The saturation field of the two-orbital Kanamori model on the simple cubic lattice

Spin-½ electrons move on an infinite three-dimensional lattice. Each site i also has a second orbital, labelled i′. The bond vectors, in the lattice basis, are (1,0,0), (0,1,0), (0,0,1). Each site has six bonds.

  H = Σ_bonds [−t T_ij − t′ T_i′j′] + Σ_sites [U d_i + U₂ d_i′ + U′ n_i n_i′ − J_H(2 S_i·S_i′ + (1/2) n_i n_i′ − P_ii′)],

with T_ij = Σ_σ (c†_iσ c_jσ + h.c.), n_i = n_i↑ + n_i↓, d_i = n_i↑ n_i↓, S_i the spin at i and P_ij = c†_i↑ c†_i↓ c_j↓ c_j↑ + h.c. Here t = 1, t′ = 0.2, U = 4, U₂ = 4, U′ = 2 and J_H = 1. There are n = 2 electrons per site. A field adds −ω times the total Sᶻ. What is the least ω = ω_c at which the state with all spins up is a ground state?

Bounds are rounded outwards (lower ones down, upper ones up), and Lanczos's values of Δ up. Percentages come from the printed bounds.

A lower bound on ω_c. The polarized state cannot hop, and is an eigenstate of H with energy 1 per site. If one flipped spin changes H by Δ, a dilute gas of them wins for ω < −Δ. Apply S⁻_i, summed over the cells R with phase exp(ik·R) at k = (π, π, π). Lanczos's recursion from this state has the diagonal elements 1, 4.84, ≈5.2387, ≈4.8060, ≈5.0469 and squared couplings 25, 35.2128, ≈37.486, ≈35.350. Numbers marked ≈ are rounded from exact fractions, which the later steps use. Two vectors give Δ = 2.92 − √(3.6864 + 25) ≤ −2.4359, and further ones −3.9881, −4.9364 and −5.5221.
A larger basis has every configuration, up to translation, that H reaches in a few steps from a flip within one site. With 100 of them, the lowest Δ is about 0.000 at k = (0, 0, 0), −0.475 at (0, 0, π/2), −1.009 at (0, 0, π), −1.861 at (0, π, π/2), −2.552 at (0, π, π), −3.066 at (2π/3, 2π/3, 2π/3) and −4.002 at (π, π, π). At k = (π, π, π) the proved bounds are:
steps | configurations | ω_c is at least
1 | 28 | 2.4977
2 | 100 | 4.0018
3 | 252 | 4.9768
4 | 516 | 5.5744
The flip can also fall apart. A hole at k = (π, π, π) changes H by at most −7.0000, and a distant down electron at k = (0, 0, 0) by at most 0.0000, so ω_c ≥ 7, which is better.

An upper bound. Spread the terms of one cell of H − ωSᶻ − μ Σ (n_i + n_i′) over equivalent places in a cluster operator h. The whole is then a positive sum of symmetric copies of h, so if all spins up is lowest in each, it is an exact ground state. The table has the least ω for which this was proved, with each type of term's total shared equally and with the shares optimized. Sites are named by position, so 100 is the site at (1,0,0).
row | sites | bonds | equal weights | optimized | excess over 7 | seconds
(a) | 000 001 | 1 | 9.225 | 9.225 | 32% | <0.1
(b) | 000 001 010 | 2 | 9.489 | 8.592 | 23% | 0.8
(c) | 000 001 010 011 | 4 | 8.278 | 8.278 | 18% | 10
(d) | 000 001 010 100 | 3 | 10.433 | 8.252 | 18% | 23

Row (a), with sites numbered from 1 as listed, has bonds 12. At ω = 9.23 and μ = 4.598, take
  h = −3 T_12 − 0.6 T_1′2′ + (P_11′ + P_22′)/2 − 2(S_1·S_1′ + S_2·S_2′)/2 + 4(d_1 + d_2)/2 + 4(d_1′ + d_2′)/2 + 1.5(n_1 n_1′ + n_2 n_2′)/2 − 4.598(n_1 + n_2)/2 − 4.598(n_1′ + n_2′)/2 − 9.23(Sᶻ_1 + Sᶻ_2)/2 − 9.23(Sᶻ_1′ + Sᶻ_2′)/2.
All spins up has −17.426. With Sᶻ lower by ½, 1, 3/2, … the lowest levels exceed that by about 0.009, 0.003, 2.14, 4.01, 6.75, 9.23, 13.85, 18.46. So ω_c ≤ 9.23. The table's 9.225 has a separate certificate, not shown, with less rounded coefficients.

Row (b) has bonds 12 13. At ω = 8.6 and μ = 3.828, take
  h = −3(T_12 + T_13)/2 − 0.6(T_1′2′ + T_1′3′)/2 + 0.333 P_11′ + 0.667(P_22′ + P_33′)/2 − 0.958 S_1·S_1′ − 1.042(S_2·S_2′ + S_3·S_3′)/2 + 2.798 d_1 + 1.202(d_2 + d_3)/2 + 2.331 d_1′ + 1.669(d_2′ + d_3′)/2 + 0.115 n_1 n_1′ + 1.385(n_2 n_2′ + n_3 n_3′)/2 − 1.624 n_1 − 2.204(n_2 + n_3)/2 − 1.313 n_1′ − 2.515(n_2′ + n_3′)/2 − 4.317 Sᶻ_1 − 4.283(Sᶻ_2 + Sᶻ_3)/2 − 4.124 Sᶻ_1′ − 4.476(Sᶻ_2′ + Sᶻ_3′)/2.
All spins up has −15.256. The levels exceed that by about 0.13, 0.003, 1.19, 2.08, 3.23, 4.18, 5.44, 6.29, 9.38, 10.70, 14.39, 17.20. So ω_c ≤ 8.6. The table's 8.592 has a separate certificate.

Row (c) has bonds 12 13 24 34. At ω = 8.28 and μ = 4.128, take
  h = −3(T_12 + T_13 + T_24 + T_34)/4 − 0.6(T_1′2′ + T_1′3′ + T_2′4′ + T_3′4′)/4 + (P_11′ + P_22′ + P_33′ + P_44′)/4 − 2(S_1·S_1′ + S_2·S_2′ + S_3·S_3′ + S_4·S_4′)/4 + 4(d_1 + d_2 + d_3 + d_4)/4 + 4(d_1′ + d_2′ + d_3′ + d_4′)/4 + 1.5(n_1 n_1′ + n_2 n_2′ + n_3 n_3′ + n_4 n_4′)/4 − 4.128(n_1 + n_2 + n_3 + n_4)/4 − 4.128(n_1′ + n_2′ + n_3′ + n_4′)/4 − 8.28(Sᶻ_1 + Sᶻ_2 + Sᶻ_3 + Sᶻ_4)/4 − 8.28(Sᶻ_1′ + Sᶻ_2′ + Sᶻ_3′ + Sᶻ_4′)/4.
All spins up has −15.536. The levels exceed that by about 0.003, 0.0007, 1.12, 1.91, 3.12, 3.89, 5.13, 5.92, 7.20, 8.03, 9.33, 10.19, 11.47, 12.42, 14.49, 16.56. So ω_c ≤ 8.28. The table's 8.278 has a separate certificate.

Row (d) is best, and equal weights reach only 8.278. Result: 7 ≤ ω_c ≤ 8.252. So no larger complex can lie more than 1.252 per flip below the best of the trial states. The upper bound comes from row (d), by a separate certificate that is not shown.